Density-matrix conditions for a seven-site cluster with 11 bonds in the Hubbard model

The seven sites have one orbital each, and the 11 bonds are 1–2–…–7, 1–4, 1–6, 2–4, 2–5 and 2–6. The Hamiltonian is H = −t Σ hᵢⱼ + U Σ nᵢ↑nᵢ↓, where hᵢⱼ = Σσ (c†ᵢσ cⱼσ + h.c.) hops along a bond. Here t = 1 and U = 3, so energies are in units of t.

We bound E₀, the lowest energy of this finite lattice model with five electrons and any spin, by minimizing ⟨H⟩ under conditions that every two-electron density matrix obeys. The dual solutions are verified in interval arithmetic.

Bounds are rounded outwards (lower ones down, upper ones up). Gaps, gains and their percentages come from the printed numbers, and those marked ≤ are rounded up.

The one-electron levels are −3.555, −1.053, 0 (twice), 0.728, 1.630 and 2.250, so five free electrons leave an open shell, with one in the two orbitals at 0. The best determinant found gives E₀ ≤ −7.041 and a Lanczos vector of spin 1/2 over 735 determinants gives E₀ ≤ −7.483, a correlation energy of 0.442.

Averaged over spin rotations and the symmetry (1↔5), the one- and two-electron density matrices have 437 distinct entries, which fix ⟨H⟩ and are tied by ⟨Σnᵢ⟩ = 5 and ⟨c†c(Σnᵢ − 5)⟩ = 0. Condition D asks for ⟨A†A⟩ ≥ 0 for every combination A of products cc, which gives blocks of 28 singlet and 21 triplet pairs. Alone, it lets all 10 electron pairs take the ground state of two electrons with the one-body terms divided by 4. That energy is at least −1.5446 for a singlet and −1.1521 for a triplet, so E₀ ≥ 10×(−1.5446) = −15.4460. This puts 4.67 electrons in one orbital.

Q does the same for c†c†, and G for c†c less a constant, with 49 charge and 49 spin operators. T1 and T2 ask for ⟨A†A + AA†⟩ ≥ 0 with A made of ccc or of c†cc, in which three-electron terms cancel; T2 has 343 spin-½ and 147 spin-3/2 operators. Symmetry splits the blocks further.

conditions | largest block | seconds | E₀ ≥ | gap/correlation energy
DQ | 22 | 0.1 | −8.196 | 161%
DG | 37 | 0.2 | −7.681 | 45%
DQG | 37 | 0.3 | −7.665 | 41%
DQG + T1 | 76 | 0.7 | −7.606 | 28%
DQG + T2 terms within a bond | 54 | 0.4 | −7.665 | 41%
DQG + T2 terms on any two sites | 99 | 0.6 | −7.652 | 38%
DQG + T1 + T2 | 234 | 4.9 | −7.530 | 11%
DQG at Sᶻ = ½, without the spin average | 73 | 2.8 | −7.575 | 21%

The optima found violate the missing conditions by these lowest eigenvalues, for A with a unit vector of coefficients over distinct products of spin orbitals.

optimum | Q (singlet, triplet) | G (charge, spin) | T1 (spin ½, 3/2) | T2 (spin ½, 3/2)
D | −1.4, −1.4 | −0.69, −7.0 | −1.4, −1.4 | −7.0, −7.0
DQ | imposed | −0.11, −0.18 | −0.075, −0.040 | −0.21, −0.21
DG | −0.026, ≥ 0 | imposed | −0.033, −0.012 | −0.049, −0.019
DQG | imposed | imposed | −0.016, −0.013 | −0.028, −0.020
DQG + T1 | imposed | imposed | imposed | −0.012, −0.016

A most violated T2 operator at the DQG optimum has 1%, 62% and 37% of its weight on one, two and three sites. Of the 0.135 that T1 and T2 gain together, T1 alone brings 44% and T2 within bonds 0%. Taking one block out of DQG lowers its unrounded bound by 0.403 for D's singlets, 0.216 for G's spin block, 0.040 for G's charge block, 0.017 for Q's singlets and 0.005 for D's triplets, and by under 0.001 for Q's triplets. Some of the uncertified optimal moments compare with the symmetry-averaged trial state's as follows.

moment | DQ | DQG | all five | trial state
⟨n₁⟩ | 0.749 | 0.758 | 0.781 | 0.803
⟨n₂⟩ | 0.621 | 0.594 | 0.595 | 0.595
⟨n₃⟩ | 0.678 | 0.692 | 0.667 | 0.648
⟨n₄⟩ | 0.674 | 0.642 | 0.637 | 0.630
⟨n₆⟩ | 0.823 | 0.803 | 0.801 | 0.798
⟨n₁↑n₁↓⟩ | 0.013 | 0.031 | 0.046 | 0.053
⟨n₂↑n₂↓⟩ | 0.015 | 0.045 | 0.054 | 0.058
⟨n₃↑n₃↓⟩ | 0.014 | 0.033 | 0.037 | 0.039
⟨n₄↑n₄↓⟩ | 0.019 | 0.049 | 0.055 | 0.058
⟨n₆↑n₆↓⟩ | 0.055 | 0.090 | 0.099 | 0.104
⟨h₁₂⟩ | 0.741 | 0.741 | 0.737 | 0.736
⟨h₁₄⟩ | 0.497 | 0.525 | 0.518 | 0.516
⟨h₁₆⟩ | 0.746 | 0.734 | 0.732 | 0.730
⟨h₂₃⟩ | 0.725 | 0.737 | 0.746 | 0.748
⟨h₂₄⟩ | 1.019 | 1.015 | 1.034 | 1.048
⟨S₁·S₂⟩ | −0.150 | −0.087 | −0.081 | −0.080
⟨S₁·S₄⟩ | −0.055 | −0.046 | −0.036 | −0.032
⟨S₁·S₆⟩ | −0.135 | −0.092 | −0.080 | −0.077
⟨S₂·S₃⟩ | −0.099 | −0.070 | −0.067 | −0.064
natural occupation 2 | 1.907 | 1.808 | 1.804 | 1.822
natural occupation 3 | 0.828 | 0.846 | 0.929 | 1.000
natural occupation 4 | 0.134 | 0.260 | 0.202 | 0.142

As the electron number N varies, the first three rungs give these lower bounds.

N | best determinant | trial spin | E₀ ≤ | DQ | DG | DQG | last gap/correlation energy
2 | −6.56899 | 0 | −6.69013 | −6.69014 | −6.69014 | −6.69014 | ≤0.01%
3 | −7.349 | 1/2 | −7.514 | −7.699 | −7.544 | −7.539 | 15%
4 | −7.435 | 0 | −7.855 | −8.252 | −7.920 | −7.909 | 13%
5 | −7.041 | 1/2 | −7.483 | −8.196 | −7.681 | −7.665 | 41%
6 | −6.411 | 1 | −6.812 | −7.644 | −7.082 | −7.061 | 62%
7 | −4.603 | 1/2 | −5.027 | −6.174 | −5.647 | −5.526 | 118%